Certifying the spin gap of a ring of 7 sites in the Hubbard model

The seven sites have one orbital each, and the seven bonds are 1–2–…–7 and 1–7. The Hamiltonian is H = −t Σ hᵢⱼ + U Σ nᵢ↑nᵢ↓, where hᵢⱼ = Σσ (c†ᵢσ cⱼσ + h.c.) hops along a bond. Here t = −1 and U = 2, so energies are in units of |t|.

For five electrons in this finite lattice model, E(S) is the lowest energy with total spin S. Which spin lies lowest, and by how much?

Bounds are rounded outwards (lower ones down, upper ones up). Gaps and percentages come from the rounded numbers.

The one-electron levels are −1.802 (twice), −0.445 (twice), 1.247 (twice) and 2, so five free electrons leave an open shell, with one in the two orbitals at −0.445.

S | multiplets | free electrons | E(S) ≤ (numerical eigenvector)
1/2 | 490 | −7.65 | −6.289
3/2 | 224 | −6.30 | −5.376
5/2 | 21 | −3.25 | −3.246

The trial states suggest Δ = E(3/2) − E(1/2) ≈ 0.913, but a positive lower bound on Δ needs a lower bound on E(3/2) above −6.289. We minimize ⟨H⟩ over moments for which ⟨A†B⟩ is a positive semidefinite matrix, and verify the dual solution in interval arithmetic. The sector enters as ⟨A†Z⟩ = 0 for Z = Σnᵢ − 5 and the total Sᶻ − S and S⁺, which annihilate a multiplet's top state. Operators that lead to an impossible sector are set to annihilate the state. Moments are averaged over the 14 permutations of the sites that preserve H. Rung 0 draws A and B from 1, cᵢσ, nᵢ, nᵢ↑nᵢ↓, cᵢ↑cᵢ↓ and the spins Sᵢ, and each later rung adds a family, all together with adjoints, spin-rotated images and i ↔ j.

rung | added | moments | seconds | E(1/2) ≥ | E(3/2) ≥ | Δ ≥ | Δ ≤
0 | – | 33 and 33 | 0.1 | −7.653 | −6.296 | −0.007 | 2.277
1 | nᵢ↓cᵢ↑ on the 7 sites | 45 and 45 | 0.1 | −6.769 | −5.687 | 0.602 | 1.393
2 | Sᶻᵢcⱼ↑ + S⁻ᵢcⱼ↓ on the 7 bonds | 84 and 84 | 0.2 | −6.508 | −5.544 | 0.745 | 1.132
3 | Sᶻᵢcₖ↑ + S⁻ᵢcₖ↓ on the 7 pairs i, k two bonds apart | 147 and 147 | 0.3 | −6.429 | −5.520 | 0.769 | 1.053
4 | c†c and cc on all 21 pairs (the D, Q and G conditions) | 262 and 262 | 1.7 | −6.341 | −5.379 | 0.910 | 0.965
5 | nᵢcⱼ↑ on the 7 bonds | 322 and 322 | 2.4 | −6.340 | −5.379 | 0.910 | 0.964
6 | c†ⱼ↓cᵢ↑cᵢ↓ on the 7 bonds | 397 and 397 | 3.0 | −6.331 | −5.379 | 0.910 | 0.955
7 | the spin-½ parts of c†cc, one factor per site, on the 7 connected triples | 697 and 697 | 10 | −6.316 | −5.378 | 0.911 | 0.940

Rung 1 is the first to prove Δ > 0, and the last bracket is 3.2% as wide as the expected gap. For the other spins, a certified diagonalization gives E(5/2) ≥ −3.247. So the ground state is a doublet, and these bounds put every other spin at least 0.911 higher. Here the sectors are small enough for verified Cholesky factorizations of H − E. With the numerical eigenvectors they give −6.2898 ≤ E(1/2) ≤ −6.2897 and −5.3765 ≤ E(3/2) ≤ −5.3764, so 0.9132 ≤ Δ ≤ 0.9134. The differences of each rung's two lower bounds, 1.082, 0.964, 0.909, 0.962, 0.961, 0.952 and 0.938 from rung 1 on, are only estimates. At rung 7, a rotation-invariant mixture with only ⟨S²⟩ ≥ 15/4 has 327 moments and gives E(3/2) ≥ −5.494, a loss of 0.116. Keeping Sᶻ = 3/2 but dropping the condition on S⁺ gives −5.378, with no loss at these digits.

Some uncertified moments at rung 7, beside the symmetry-averaged trial states', are:

moment | S = 1/2, optimum | S = 1/2, trial | S = 3/2, optimum | S = 3/2, trial
⟨Sᶻ₁⟩ | 0.071 | 0.071 | 0.214 | 0.214
⟨h₁₂⟩ | −1.044 | −1.048 | −0.869 | −0.869
electrons per orbital at −1.802 | 1.933 | 1.941 | 1.475 | 1.475
electrons per orbital at −0.445 | 0.526 | 0.519 | 0.985 | 0.986
electrons per orbital at 1.247 | 0.026 | 0.027 | 0.032 | 0.032
electrons per orbital at 2.000 | 0.030 | 0.026 | 0.015 | 0.015

For other values of U the first rungs give these lower bounds on Δ.

U | E(1/2) ≤ | E(3/2) ≤ | difference | rung 1 | rung 2 | rung 3 | rung 4 | rung 5 | rung 6 | rung 7
−8 | −19.458 | −12.951 | 6.507 | 5.835 | 5.946 | 6.031 | 6.496 | 6.496 | 6.496 | 6.497
−2 | −9.758 | −7.641 | 2.117 | 1.892 | 1.916 | 1.939 | 2.115 | 2.115 | 2.115 | 2.115
1 | −6.887 | −5.781 | 1.106 | 0.992 | 1.040 | 1.051 | 1.105 | 1.105 | 1.105 | 1.105
4 | −5.473 | −4.833 | 0.640 | 0.006 | 0.334 | 0.369 | 0.630 | 0.630 | 0.630 | 0.632
8 | −4.672 | −4.321 | 0.351 | −0.574 | −0.074 | −0.021 | 0.334 | 0.334 | 0.334 | 0.336
16 | −4.115 | −3.978 | 0.137 | −0.938 | −0.368 | −0.290 | 0.109 | 0.109 | 0.111 | 0.119